Temple's inequality for the spin-1/2 XXZ model on a graph of five sites and five bonds

The bonds ⟨ij⟩ are 1–2, 1–3, 2–4, 3–4, 4–5. H = Σ J [SᵢˣSⱼˣ + SᵢʸSⱼʸ + Δ SᵢᶻSⱼᶻ], in the sector whose total Sᶻ is N below its maximum. Enclose the lowest eigenvalue E₀ for
  (a) N = 2; J = 4; Δ = 3
  (b) N = 2; J = 4; Δ = −1/2
  (c) N = 2; J = 4; Δ = 0

Bounds on energies and overlaps are rounded outwards (lower ones down, upper ones up). Percentages come from the rounded numbers as printed.

(a) Turn sites 1 and 4 by π about z, which reverses the sign of the transverse terms (Marshall). No off-diagonal element is positive, so by Perron–Frobenius some ground state is nonnegative and has every symmetry. Up to the site permutation (2 3), the amplitudes (with their weights) are ψ₁ on ↓↓↑↑↑ (2), ψ₂ on ↓↑↑↓↑ (1), ψ₃ on ↓↑↑↑↓ (1), ψ₄ on ↑↓↓↑↑ (1), ψ₅ on ↑↓↑↓↑ (2), ψ₆ on ↑↓↑↑↓ (2), ψ₇ on ↑↑↑↓↓ (1). The weight w counts the configurations that share an amplitude. H is symmetric for the squared norm Σ wψ², and ⟨H⟩ = Σ wψ(Hψ)/Σ wψ². On the amplitudes, H acts as
  (Hψ)₁ = 3ψ₁ − 2ψ₂ − 2ψ₄
  (Hψ)₂ = −4ψ₁ − 15ψ₂ − 2ψ₃ − 4ψ₅
  (Hψ)₃ = −2ψ₂ − 3ψ₃ − 4ψ₆
  (Hψ)₄ = −4ψ₁ − 9ψ₄ − 4ψ₅
  (Hψ)₅ = −2ψ₂ − 2ψ₄ − 3ψ₅ − 2ψ₆
  (Hψ)₆ = −2ψ₃ − 2ψ₅ − 3ψ₆ − 2ψ₇
  (Hψ)₇ = −4ψ₆ + 3ψ₇

Delete row and column 2. What is left maps (1, 1, 5, 2, 1, 1) to (−7, −7, −57, −18, −11, −1), so none of its levels is below the smallest entry-by-entry ratio of the second vector to the first (Barta). By interlacing, the second level of these equations is at least β = −57/5. Then ⟨(H − E₀)(H − β)⟩ ≥ 0 gives E₀ ≥ ⟨H⟩ − σ²/(β − ⟨H⟩), for a state of variance σ² with ⟨H⟩ < β (Temple), while E₀ ≤ ⟨H⟩.

ψ = (0, 4, 1, 1, 1, 0, 0) has Hψ = (−10, −66, −11, −13, −13, −4, 0), and
  ⟨ψ|ψ⟩ = 16 + 1 + 1 + 2 = 20
  ⟨ψ|Hψ⟩ = −264 − 11 − 13 − 26 = −314
  ⟨Hψ|Hψ⟩ = 200 + 4356 + 121 + 169 + 338 + 32 = 5216
So ⟨H⟩ = −314/20 = −157/10 = −15.7 and σ² = 5216/20 − (314/20)² = 14.31. In terms of the three sums, Temple's bound is (β⟨ψ|Hψ⟩ − ⟨Hψ|Hψ⟩)/(β⟨ψ|ψ⟩ − ⟨ψ|Hψ⟩), so E₀ ≥ [−(57/5)·(−314) − 5216]/[−(57/5)·20 + 314] = −4091/215 ≥ −19.0280.

ψ = (2, 16, 3, 3, 3, 1, 0) has Hψ = (−32, −266, −45, −47, −49, −15, −4), and
  ⟨ψ|ψ⟩ = 8 + 256 + 9 + 9 + 18 + 2 = 302
  ⟨ψ|Hψ⟩ = −128 − 4256 − 135 − 141 − 294 − 30 = −4984
  ⟨Hψ|Hψ⟩ = 2048 + 70756 + 2025 + 2209 + 4802 + 450 + 16 = 82306
So ⟨H⟩ = −4984/302 = −2492/151 ≤ −16.5033 and σ² = 82306/302 − (4984/302)² ≈ 0.1771. Then E₀ ≥ [−(57/5)·(−4984) − 82306]/[−(57/5)·302 + 4984] ≥ −16.5381. This state's squared overlap with the ground state is at least (β − ⟨H⟩)/(β − E₀) (Eckart), and so by the lower bound at least 0.993.

Hence −16.5381 ≤ E₀ ≤ −16.5033, a gap of 2.3% of the trial energy's depth below the best unsymmetrized configuration (at −15). Numerically (uncertified) E₀ ≈ −16.5182, so the lower bound has 57% of the slack.

(b) Now
  (Hψ)₁ = −(1/2)ψ₁ − 2ψ₂ − 2ψ₄
  (Hψ)₂ = −4ψ₁ + (5/2)ψ₂ − 2ψ₃ − 4ψ₅
  (Hψ)₃ = −2ψ₂ + (1/2)ψ₃ − 4ψ₆
  (Hψ)₄ = −4ψ₁ + (3/2)ψ₄ − 4ψ₅
  (Hψ)₅ = −2ψ₂ − 2ψ₄ + (1/2)ψ₅ − 2ψ₆
  (Hψ)₆ = −2ψ₃ − 2ψ₅ + (1/2)ψ₆ − 2ψ₇
  (Hψ)₇ = −4ψ₆ − (1/2)ψ₇

Delete row and column 5. What is left maps (2, 2, 3, 2, 2, 2) to (−9, −9, −21/2, −5, −9, −9), so β = −9/2.

ψ = (3, 4, 3, 3, 3, 3, 2) has Hψ = (−31/2, −20, −37/2, −39/2, −37/2, −29/2, −13), and
  ⟨ψ|ψ⟩ = 18 + 16 + 9 + 9 + 18 + 18 + 4 = 92
  ⟨ψ|Hψ⟩ = −93 − 80 − 111/2 − 117/2 − 111 − 87 − 26 = −511
  ⟨Hψ|Hψ⟩ = 961/2 + 400 + 1369/4 + 1521/4 + 1369/2 + 841/2 + 169 = 2877
So ⟨H⟩ = −511/92 ≤ −5.5543 and σ² = 2877/92 − (511/92)² ≈ 0.4210. Then E₀ ≥ [−(9/2)·(−511) − 2877]/[−(9/2)·92 + 511] = −1155/194 ≥ −5.9537.

ψ = (12, 16, 13, 15, 14, 12, 9) has Hψ = (−68, −90, −147/2, −163/2, −79, −66, −105/2), and
  ⟨ψ|ψ⟩ = 288 + 256 + 169 + 225 + 392 + 288 + 81 = 1699
  ⟨ψ|Hψ⟩ = −1632 − 1440 − 1911/2 − 2445/2 − 2212 − 1584 − 945/2 = −19037/2
  ⟨Hψ|Hψ⟩ = 9248 + 8100 + 21609/4 + 26569/4 + 12482 + 8712 + 11025/4 = 213371/4
So ⟨H⟩ = (−19037/2)/1699 ≤ −5.6024 and σ² = (213371/4)/1699 − ((19037/2)/1699)² ≈ 0.0095. Then E₀ ≥ [−(9/2)·(−19037/2) − 213371/4]/[−(9/2)·1699 + 19037/2] ≥ −5.6111. This state's squared overlap with the ground state is at least 0.992.

Hence −5.6111 ≤ E₀ ≤ −5.6024, a gap of 0.17% of the trial energy's depth below the best unsymmetrized configuration (at −1/2). Numerically E₀ ≈ −5.60353, so the lower bound has 87% of the slack.

(c) Now
  (Hψ)₁ = −2ψ₂ − 2ψ₄
  (Hψ)₂ = −4ψ₁ − 2ψ₃ − 4ψ₅
  (Hψ)₃ = −2ψ₂ − 4ψ₆
  (Hψ)₄ = −4ψ₁ − 4ψ₅
  (Hψ)₅ = −2ψ₂ − 2ψ₄ − 2ψ₆
  (Hψ)₆ = −2ψ₃ − 2ψ₅ − 2ψ₇
  (Hψ)₇ = −4ψ₆

Delete row and column 5. What is left maps (2, 3, 3, 2, 2, 2) to (−10, −14, −14, −8, −10, −8), so β = −5.

ψ = (2, 4, 3, 3, 3, 2, 1) has Hψ = (−14, −26, −16, −20, −18, −14, −8), and
  ⟨ψ|ψ⟩ = 8 + 16 + 9 + 9 + 18 + 8 + 1 = 69
  ⟨ψ|Hψ⟩ = −56 − 104 − 48 − 60 − 108 − 56 − 8 = −440
  ⟨Hψ|Hψ⟩ = 392 + 676 + 256 + 400 + 648 + 392 + 64 = 2828
So ⟨H⟩ = −440/69 ≤ −6.3768 and σ² = 2828/69 − (440/69)² ≈ 0.3218. Then E₀ ≥ [−5·(−440) − 2828]/[−5·69 + 440] = −628/95 ≥ −6.6106.

ψ = (8, 15, 10, 12, 11, 8, 5) has Hψ = (−54, −96, −62, −76, −70, −52, −32), and
  ⟨ψ|ψ⟩ = 128 + 225 + 100 + 144 + 242 + 128 + 25 = 992
  ⟨ψ|Hψ⟩ = −864 − 1440 − 620 − 912 − 1540 − 832 − 160 = −6368
  ⟨Hψ|Hψ⟩ = 5832 + 9216 + 3844 + 5776 + 9800 + 5408 + 1024 = 40900
So ⟨H⟩ = −6368/992 = −199/31 ≤ −6.4193 and σ² = 40900/992 − (6368/992)² ≈ 0.0217. Then E₀ ≥ [−5·(−6368) − 40900]/[−5·992 + 6368] = −2265/352 ≥ −6.4347. This state's squared overlap with the ground state is at least 0.989.

Hence −6.4347 ≤ E₀ ≤ −6.4193, a gap of 0.24% of the trial energy's depth below the best unsymmetrized configuration (at 0). Numerically E₀ ≈ −6.4225, so the lower bound has 79% of the slack.